He⁺ in a harmonic well and in an electric field of 0.08, m = 2: a lower bound from the local energy, built term by term

An electron moves at distance r from a nucleus of charge 2 fixed at the origin. A harmonic trap centred on the origin has frequency 0.2 along z and 0 across. An electric field of 0.08 is parallel to z. E is the lowest level with angular momentum 2 about the z axis. In atomic units
  H = −∇²/2 + V, with V = −2/r + 2z/25 + z²/50.
A large variational calculation gives E ≈ −0.221347 (computed). The task is to prove a lower bound without a basis set.

The configurations are |z| ≤ r. The lowest state is unique and has no nodes beyond those that its symmetry forces, so it is χ times a function of r and z, where χ = (x + iy)². As ∇²χ = 0, ∇²(χf) = χΔf, where Δf = ∇²f + 2∇χ·∇f/χ. Then
  |∇r|² = 1, |∇z|² = 1, ∇r·∇z = z/r, Δr = 6/r, Δz = 0.

The local energy of φ = χ exp(−S) is
  W = Hφ/φ = V + ΔS/2 − |∇S|²/2.
For any state ψ of this form, integration by parts gives ⟨ψ|H − W|ψ⟩ = ∫|∇ψ − ψ∇φ/φ|²/2 ≥ 0, so E ≥ inf W (Barta's inequality). Here S must be finite inside the region. It may have cusps, but no kink across a surface, which would add a delta function to W. W is concave in the coefficients of S, so optimizing them is a convex problem with one constraint for each configuration, and only a few constraints are active. Adding a multiple of f to S changes W at the rate Δf/2 − ∇S·∇f. It can raise the best bound by at most its coefficient times the sum of these rates, weighted by the active constraints' Lagrange multipliers. Limits are for ε → 0⁺. Where W diverges, the constraint is that its leading coefficient is not negative, and the rates are those of that coefficient. The rates use the printed coefficients. Multipliers and optimized values are only computed. The multipliers add up to 1, apart from those where W diverges, and negligible ones are left out. “Proved” means that W ≥ the bound, with its denominators cleared, was verified rigorously for all configurations by Bernstein subdivision. Proved bounds are rounded down, and the gaps and their percentages come from the bounds and E as printed.

Start with S = αr + βz, for which
  W = (3α − 2)/r − α²/2 − β²/2 − αβz/r + 2z/25 + z²/50.
With β = 0 and α = 0.67, E ≥ −0.305 is proved, which leaves a gap of 0.084 to the computed E.
At the optimum, the active constraints are:
  (1) r = 1/ε + 2, z = −2 (far away, at 90° to +z): W → −α²/2 − β²/2 − 2/25, multiplier 1
  (2) r = ε, z = 0 (at the origin, at 90° to +z): εW → 3α − 2, multiplier 0.22
Constraint (1) lies on r = 1/ε + ℓ, z = −ℓ for some ℓ, where
  W → −α²/2 − β²/2 − 2ℓ/25 + ℓ²/50.

Each new term comes from a scan of simple ones, with constants sized from the variational wave function. Every candidate in turn is added, with all the coefficients roughly optimized, and one is picked by how much of the gap it closes, with a penalty for a long Δf. The other candidates shown are sampled afterwards, favouring those that gain, but leaving out any that beat it or nearly tie. Pairs of the candidates shown are tried too, though some may be skipped. A pair is kept only if it looks clearly better than those tried that include the term picked and have no tiny coefficient. The search also tries dropping a term that it added earlier, or changing any constant in it. These tries are reported only when they are adopted.

Round 1. About 50 candidates are tried for a term γf, including these:
  f = z/(10 + r²), Δf = 8r²z/(10 + r²)³ − 18z/(10 + r²)².
  f = z³/(5 + r)³, Δf = 6z/(5 + r)³ − 36z³/(r(5 + r)⁴) + 12z³/(5 + r)⁵.
  f = z², Δf = 2.
  f = ln(1 + r + z), Δf = 6/(r(1 + r + z)) − 2/(1 + r + z)² − 2z/(r(1 + r + z)²).
  f = z³/(20 + r), Δf = 6z/(20 + r) − 12z³/(r(20 + r)²) + 2z³/(20 + r)³.
  f = 1/(5 + r + z), Δf = −6/(r(5 + r + z)²) + 4/(5 + r + z)³ + 4z/(r(5 + r + z)³).
With all the coefficients optimized again:
  f | rates at (1), (2) | weighted sum | best γ | bound
  z/(10 + r²) | 0, 0 | 0 | no gain (meaning under about 1% of what is left to gain)
  z³/(5 + r)³ | 0, 0 | 0 | no gain
  z² | 1, 0 | 1 | 0.035 | −0.272
  ln(1 + r + z) | 0, 3 | 0.66 | 0.13 | −0.286
  z³/(20 + r) | 0, 0 | 0 | no gain
  1/(5 + r + z) | 0, −0.12 | −0.026 | −2.1 | −0.286
Keep z², so that S = αr + βz + γz².
With γ = 0.035, β = 0.18 and α = 0.675, E ≥ −0.274 is proved, which leaves a gap of 0.053.
At the optimum, the active constraints are:
  (1) r = 1/ε + 2, z = −2 (far away, at 90° to +z): W → −α²/2 − β²/2 + 4βγ − 8γ² + γ − 2/25, multiplier 0.68
  (2) r = 3.4, z = −3.4 (along −z): multiplier 0.19
  (3) r = 0.7, z = 0.7 (along +z): multiplier 0.13
Constraint (2) lies on r = ℓ, z = −ℓ for some ℓ, where
  W = (3α − 2)/ℓ + γ − 2ℓ/25 + ℓ²/50 − (α − β + 2γℓ)²/2.

Round 2. About 45 candidates are tried for a term δf, including these:
  f = 1/(2 + r − z), Δf = −6/(r(2 + r − z)²) + 4/(2 + r − z)³ − 4z/(r(2 + r − z)³).
  f = ln(2 + r − z), Δf = 6/(r(2 + r − z)) − 2/(2 + r − z)² + 2z/(r(2 + r − z)²).
  f = z³/(2 + r), Δf = 6z/(2 + r) − 12z³/(r(2 + r)²) + 2z³/(2 + r)³.
  f = 1/(10 + r + z), Δf = −6/(r(10 + r + z)²) + 4/(10 + r + z)³ + 4z/(r(10 + r + z)³).
  f = z³/(5 + r)², Δf = 6z/(5 + r)² − 24z³/(r(5 + r)³) + 6z³/(5 + r)⁴.
With all the coefficients optimized again:
  f | rates at (1), (2), (3) | weighted sum | best δ | bound
  1/(2 + r − z) | 0, 0.013, −1.1 | −0.14 | −1.5 | −0.236
  ln(2 + r − z) | 0, −0.092, 2.1 | 0.26 | 0.44 | −0.237
  z³/(2 + r) | 0, 4.0, −0.058 | 0.75 | 0.0068 | −0.268
  1/(10 + r + z) | 0, −0.0088, −0.016 | −0.0038 | −2.6 | −0.265
  z³/(5 + r)² | 0, 0.33, −0.0037 | 0.062 | 0.087 | −0.268
Keep 1/(2 + r − z), so that S = αr + βz + γz² + δ/(2 + r − z).
With δ = −1.5, γ = 0.048, β = 0.343 and α = 0.614, E ≥ −0.2367 is proved, which leaves a gap of 0.015.
At the optimum, the active constraints are:
  (1) r = 2.95, z = −2.95 (along −z): multiplier 0.3
  (2) r = 3.1, z = 0.5 (at 81° to +z): multiplier 0.28
  (3) r = 1/ε + 1.5, z = −1.5 (far away, at 90° to +z): W → −α²/2 − β²/2 + 3βγ − 9γ²/2 + γ − 3/40, multiplier 0.27
  (4) r = 6.7, z = −1.3 (at 101° to +z): multiplier 0.15

Round 3. About 45 candidates are tried for a term ηf, including these:
  f = z³/r, Δf = 6z/r − 10z³/r³.
  f = ln(30 + r² − z²), Δf = 12/(30 + r² − z²) − 4r²/(30 + r² − z²)² + 4z²/(30 + r² − z²)².
  f = z²/(100 + r²), Δf = 2/(100 + r²) − 22z²/(100 + r²)² + 8r²z²/(100 + r²)³.
  f = r², Δf = 14. It makes ε²W → −2η² at r = 1/ε, z = 0, so η = 0.
  f = ln(10 + z²), Δf = 2/(10 + z²) − 4z²/(10 + z²)².
With all the coefficients optimized again:
  f | rates at (1), (2), (3), (4) | weighted sum | best η | bound
  z³/r | 5.6, 0.37, 0, −0.64 | 1.7 | 0.0031 | −0.2332
  ln(30 + r² − z²) | 0.2, 0.035, 0, −0.045 | 0.063 | 0.48 | −0.2290
  z²/(100 + r²) | −0.029, 0.0051, 0, 0.0082 | −0.0060 | −3.4 | −0.2283
  ln(10 + z²) | −0.186, 0.0508, 0.100, 0.0789 | −0.0027 | no gain
Keep z²/(100 + r²), so that S = αr + βz + γz² + δ/(2 + r − z) + ηz²/(100 + r²).
With η = −3.4, δ = −1.5, γ = 0.0818, β = 0.337 and α = 0.629, E ≥ −0.2287 is proved, which leaves a gap of 0.0074.
At the optimum, the active constraints are:
  (1) r = 5.7, z = −2.1 (at 112° to +z): multiplier 0.604
  (2) r = 3.18, z = 0.47 (at 82° to +z): multiplier 0.34
  (3) r = 4, z = −4 (along −z): multiplier 0.05
  (4) r = 9, z = −9 (along −z): multiplier 0.006

Round 4. About 45 candidates are tried for a term ζf, including these:
  f = ln(1 + z²), Δf = 2/(1 + z²) − 4z²/(1 + z²)².
  f = ln(10 + r + z), Δf = 6/(r(10 + r + z)) − 2/(10 + r + z)² − 2z/(r(10 + r + z)²).
  f = ln(5 + z²), Δf = 2/(5 + z²) − 4z²/(5 + z²)².
  f = 1/(10 + r + z).
  f = z/(20 + r)², Δf = 6z/(20 + r)⁴ − 16z/(r(20 + r)³).
With all the coefficients optimized again:
  f | rates at (1), (2), (3), (4) | weighted sum | best ζ | bound
  ln(1 + z²) | −0.24, 0.20, −0.42, −0.36 | −0.10 | no gain
  ln(10 + r + z) | 0.00092, −0.022, 0.075, 0.033 | −0.0030 | −0.55 | −0.2272
  ln(5 + z²) | −0.063, 0.10, −0.32, −0.34 | −0.022 | −0.0083 | −0.2282
  1/(10 + r + z) | 0.00018, 0.0021, −0.0075, −0.0033 | 0.00043 | 2.9 | −0.2276
  z/(20 + r)² | 0.00024, −0.00082, 0.0014, 0.0010 | −0.000058 | −41 | −0.2271
Keep z/(20 + r)², so that S = αr + βz + γz² + δ/(2 + r − z) + ηz²/(100 + r²) + ζz/(20 + r)².
With ζ = −40, η = −4, δ = −0.9, γ = 0.0851, β = 0.396 and α = 0.6399, E ≥ −0.2273 is proved, which leaves a gap of 0.0060.
At the optimum, the active constraints are:
  (1) r = 5.63, z = −1.58 (at 106° to +z): multiplier 0.714
  (2) r = 3.05, z = 1.03 (at 70° to +z): multiplier 0.17
  (3) r = 3, z = −3 (along −z): multiplier 0.11
  (4) r = 11.5, z = −11.5 (along −z): multiplier 0.006

Round 5. Try other constants in the term z²/(100 + r²), written as z²/(k + r²):
  k = 20: −0.2280
  k = 50: −0.2255
  k = 300: −0.2307
Keep k = 50, so that S = αr + βz + γz² + δ/(2 + r − z) + ηz²/(50 + r²) + ζz/(20 + r)².
With ζ = −60, η = −1.74, δ = −0.7, γ = 0.0777, β = 0.426 and α = 0.6423, E ≥ −0.2256 is proved, which leaves a gap of 0.0043.
At the optimum, the active constraints are:
  (1) r = 5.08, z = −1.75 (at 110° to +z): multiplier 0.784
  (2) r = 3.05, z = 0.96 (at 72° to +z): multiplier 0.16
  (3) r = 2.7, z = −2.7 (along −z): multiplier 0.02
  (4) r = 6.4, z = −6.4 (along −z): multiplier 0.02
  (5) r = 1/ε + 1, z = −1 (far away, at 90° to +z): W → −α²/2 − β²/2 + 2βγ − 2γ² + γ − 3/50, multiplier 0.01
  (6) r = 8, z = 8 (along +z): multiplier 0.006
Constraint (6) lies on r = ℓ, z = ℓ for some ℓ, where
  W = (12α − 3δ − 8)/(4ℓ) + γ + 2ℓ/25 + ℓ²/50 − 8ζ/(20 + ℓ)³ + 3ζℓ/(20 + ℓ)⁴ + η/(50 + ℓ²) − 11ηℓ²/(50 + ℓ²)² + 4ηℓ⁴/(50 + ℓ²)³ − (α + β + 2γℓ + ζ/(20 + ℓ)² − 2ζℓ/(20 + ℓ)³ + 2ηℓ/(50 + ℓ²) − 2ηℓ³/(50 + ℓ²)²)²/2.

Round 6. About 40 candidates are tried for a term κf, including these:
  f = z²/(10 + r²), Δf = 2/(10 + r²) − 22z²/(10 + r²)² + 8r²z²/(10 + r²)³.
  f = rz, Δf = 8z/r. It makes ε²W → −κ²/2 at r = 1/ε, z = 0, so κ = 0.
  f = ln(100 + r² − z²), Δf = 12/(100 + r² − z²) − 4r²/(100 + r² − z²)² + 4z²/(100 + r² − z²)².
  f = z²/(5 + r)², Δf = 2/(5 + r)² − 20z²/(r(5 + r)³) + 6z²/(5 + r)⁴.
  f = ln(100 + r²), Δf = 14/(100 + r²) − 4r²/(100 + r²)².
  f = z/(5 + r)², Δf = 6z/(5 + r)⁴ − 16z/(r(5 + r)³).
With all the coefficients optimized again:
  f | rates at (1), (2), (3), (4), (5), (6) | weighted sum | best κ | bound
  z²/(10 + r²) | 0.014, −0.016, −0.28, −0.16, 0, −0.14 | −0.0012 | no gain
  ln(100 + r² − z²) | −0.0014, 0.019, 0.06, 0.06, 0, 0.06 | 0.0047 | 0.25 | −0.2249
  z²/(5 + r)² | 0.00525, −0.00412, −0.0720, −0.0769, 0, −0.103 | −0.00014 | no gain
  ln(100 + r²) | 0.0037, 0.017, 0.033, −0.057, 0, −0.17 | 0.0041 | 0.20 | −0.2250
  z/(5 + r)² | 0.0010, −0.010, 0.018, 0.0032, 0, 0.00016 | −0.00039 | −0.68 | −0.2254
Keep ln(100 + r² − z²), so that S = αr + βz + γz² + δ/(2 + r − z) + ηz²/(50 + r²) + ζz/(20 + r)² + κ ln(100 + r² − z²).
With κ = 0.3, ζ = −52, η = −1.6, δ = −1, γ = 0.0791, β = 0.423 and α = 0.619, E ≥ −0.2251 is proved, which leaves a gap of 0.0038.
At the optimum, the active constraints are:
  (1) r = 6.39, z = −1.93 (at 108° to +z): multiplier 0.645
  (2) r = 3.15, z = 0.55 (at 80° to +z): multiplier 0.25
  (3) r = 2.2, z = −2.2 (along −z): multiplier 0.08
  (4) r = 7, z = −7 (along −z): multiplier 0.02
  (5) r = 8.3, z = 8 (at 15° to +z): multiplier 0.005

Round 7. Try other constants in the term 1/(2 + r − z), written as 1/(k + r − z):
  k = 0.3: −0.2262
  k = 1: −0.2253
  k = 5: −0.2243
Keep k = 5, so that S = αr + βz + γz² + δ/(5 + r − z) + ηz²/(50 + r²) + ζz/(20 + r)² + κ ln(100 + r² − z²).
With κ = 0.7, ζ = −20, η = −1.35, δ = −5, γ = 0.0812, β = 0.403 and α = 0.5564, E ≥ −0.2244 is proved, which leaves a gap of 0.0031.
At the optimum, the active constraints are:
  (1) r = 6.5, z = −1.9 (at 107° to +z): multiplier 0.617
  (2) r = 3.35, z = 0.52 (at 81° to +z): multiplier 0.27
  (3) r = 2.16, z = −2.16 (along −z): multiplier 0.09
  (4) r = 7, z = −7 (along −z): multiplier 0.02
  (5) r = 7, z = 7 (along +z): multiplier 0.003

Round 8. About 30 candidates are tried for a term νf, including these:
  f = z³/(2 + r).
  f = ln(1 + z²).
  f = z³/(2 + r)³, Δf = 6z/(2 + r)³ − 36z³/(r(2 + r)⁴) + 12z³/(2 + r)⁵.
  f = rz. It makes ε²W → −ν²/2 at r = 1/ε, z = 0, so ν = 0.
  f = z³/(5 + r)³.
  f = z²/r, Δf = 2/r − 8z²/r³.
With all the coefficients optimized again:
  f | rates at (1), (2), (3), (4), (5) | weighted sum | best ν | bound
  z³/(2 + r) | −0.554, 0.220, 1.46, 15.8, −24.9 | 0.090 | no gain
  ln(1 + z²) | −0.19, 0.087, −0.54, −0.36, −0.58 | −0.15 | −0.00059 | −0.22426
  z³/(2 + r)³ | −0.0076, 0.0075, 0.19, 0.13, −0.16 | 0.017 | 0.047 | −0.22368
  z³/(5 + r)³ | −0.0030, 0.0020, 0.026, 0.066, −0.093 | 0.0021 | 0.19 | −0.22409
  z²/r | 0.11, 0.15, −1.9, −1.7, −2.4 | −0.10 | −0.012 | −0.22330
Keep z²/r, so that S = αr + βz + γz² + δ/(5 + r − z) + ηz²/(50 + r²) + ζz/(20 + r)² + κ ln(100 + r² − z²) + νz²/r.
With ν = −0.012, κ = 1, ζ = −17, η = −0.89, δ = −6, γ = 0.0818, β = 0.4106 and α = 0.5234, E ≥ −0.22339 is proved, which leaves a gap of 0.0020.

In all, S = 0.5234r + 0.4106z + 0.0818z² − 6/(5 + r − z) − 0.89z²/(50 + r²) − 17z/(20 + r)² + ln(100 + r² − z²) − 0.012z²/r
gives E ≥ −0.22339. The gap is 2.4% of the first one. Optimized, all the terms give −0.2233, and leaving out one that was added earlier would give:
  without z²: −0.250
  without 1/(5 + r − z): −0.2337
  without z²/(50 + r²): −0.2246
  without z/(20 + r)²: −0.2236
  without ln(100 + r² − z²): −0.2266